Moment bounds for a ligand-bridged pair of spin-3/2 ions

The cluster has seven orbitals and eight electrons, with model parameters in eV:
- ions A and B: orbitals d₁, d₂ and d₃ at ε = −3.8; U = 4, J = 0.8
- ligand L: orbital p at ε = 0; no interaction
Each atom has Σ εᵢnᵢ + U Σ nᵢ↑nᵢ↓, plus Kanamori's (U − 5J/2)nᵢnⱼ − 2J Sᵢ·Sⱼ + J(c†ᵢ↑c†ᵢ↓cⱼ↓cⱼ↑ + h.c.) for each pair of its orbitals. The hopping −t Σσ (c†ᵢσ cⱼσ + h.c.) has t = 0.6 for A(d₁)–L(p) and B(d₁)–L(p).

E(S) is this finite model's lowest energy with total spin S, measured from −13.2 eV, the rounded minimum without hopping. Do high-degree operators on single atoms or bilinears between atoms give the better lower bound?

Bounds are rounded outwards (lower ones down, upper ones up). Gaps and percentages come from the printed numbers, and those marked ≤ are rounded up.

Writing n(s) for n electrons with spin s, the interacting atoms have these lowest energies at and near their fillings:
- A and B: 2(0) at −4.4; 2(1) at −6; 3(1/2) at −4.2; 3(3/2) at −6.6; 4(0) at 0; 4(1) at −1.6

Without hopping, a lowest state has 3(3/2) on A, 2(0) on L and 3(3/2) on B, at −6.6 − 6.6. With it, numerical eigenvectors give E(0) ≤ −0.14502, E(1) ≤ −0.14420, E(2) ≤ −0.14255 and E(3) ≤ −0.1400. For certified lower bounds we minimize ⟨H⟩ over symmetric moments that make ⟨X†Y⟩ positive semidefinite for X and Y in one list for the whole cluster, in a state annihilated by Σnᵢ − 8, by the total Sᶻ − S and S⁺, and by operators that lead to an impossible sector. The list always has 1, c, c† and the bilinears within each atom.

One route adds the bilinears between atoms, which gives the D, Q and G conditions. The other makes each interacting atom's density matrix positive, and adds the spin-½ parts of its cubic operators c†cc and quintic ones c†c†ccc, with adjoints, in which just one orbital, a hopping one, appears an odd number of times. For example, with A's orbitals numbered in order, the commutator of c₁↑ with that atom's energy is −3.8c₁↑ + 4n₁↓c₁↑ + 1.6n₂↑c₁↑ + 2.4n₂↓c₁↑ − 0.8S⁻₂c₁↓ + 0.8c†₁↓c₂↓c₂↑ + 1.6n₃↑c₁↑ + 2.4n₃↓c₁↑ − 0.8S⁻₃c₁↓ + 0.8c†₁↓c₃↓c₃↑. Spin dressing adds Sᶻc↑ + S⁻c↓, with an ion's spin and another atom's hopping electron.

constraints | moments for each S | seconds | E(0) ≥ | E(1) ≥ | E(2) ≥ | gap/|E(2)|
atomic density matrices | 48, 90, 90 | 0.6 | −0.281 | −0.2411 | −0.1905 | 34%
those + cubic | 66, 126, 126 | 0.8 | −0.14517 | −0.14494 | −0.1437 | 0.81%
those + cubic + quintic | 181, 356, 356 | 3.3 | −0.14512 | −0.14488 | −0.14345 | 0.63%
DQG | 47, 96, 96 | 0.5 | −0.14576 | −0.14459 | −0.14256 | ≤0.01%
DQG + atomic density matrices | 66, 134, 134 | 0.7 | −0.14576 | −0.14459 | −0.14256 | ≤0.01%
both routes | 191, 384, 384 | 3.8 | −0.14507 | −0.14445 | −0.14256 | ≤0.01%
both + spin dressing | 241, 498, 498 | 6.0 | −0.14504 | −0.14423 | −0.14256 | ≤0.01%

For the quintet, which hopping takes down to −0.143 eV, both routes end within 1 meV. The trial states put the triplet 0.82 meV above the singlet, and the table proves at least 0.79 meV. These are some uncertified optimal moments for S = 2, each rounded on its own, where a hop is Σσ (c†c + h.c.).

mean of | first row | with cubic | DQG | last row | trial state, symmetrized
electrons in A(d₁) | 1.000 | 1.012 | 1.014 | 1.014 | 1.014
electrons in A(d₂) | 1.009 | 1.001 | 1.000 | 1.000 | 1.000
electrons in L(p) | 1.963 | 1.972 | 1.972 | 1.972 | 1.972
spin squared on A | 3.716 | 3.724 | 3.725 | 3.725 | 3.725
hop A(d₁)–L(p) | 0.315 | 0.239 | 0.235 | 0.235 | 0.235
spin product of A and B | −0.730 | −0.742 | −0.741 | −0.741 | −0.741

Scaling every hopping changes the comparison as follows.

S | factor | E(S) ≤ | with cubic | gap | DQG | gap
0 | 0.25 | −0.009004 | −0.009006 | ≤0.03% | −0.009008 | ≤0.05%
0 | 0.5 | −0.036066 | −0.036077 | ≤0.04% | −0.036116 | 0.14%
0 | 2 | −0.5895 | −0.5917 | 0.37% | −0.5988 | 1.6%
0 | 4 | −2.3819 | −2.4138 | 1.3% | −2.4339 | 2.2%
1 | 0.25 | −0.009000 | −0.009005 | ≤0.06% | −0.009003 | ≤0.04%
1 | 0.5 | −0.036013 | −0.036063 | 0.14% | −0.036039 | 0.072%
1 | 2 | −0.5788 | −0.5881 | 1.6% | −0.5841 | 0.92%
1 | 4 | −2.3205 | −2.3862 | 2.8% | −2.3567 | 1.6%
2 | 0.25 | −0.008994 | −0.009000 | ≤0.07% | −0.008995 | ≤0.02%
2 | 0.5 | −0.035905 | −0.035981 | 0.21% | −0.035907 | ≤0.01%
2 | 2 | −0.55680 | −0.5701 | 2.4% | −0.55681 | ≤0.01%
2 | 4 | −2.17074 | −2.2683 | 4.5% | −2.17076 | ≤0.01%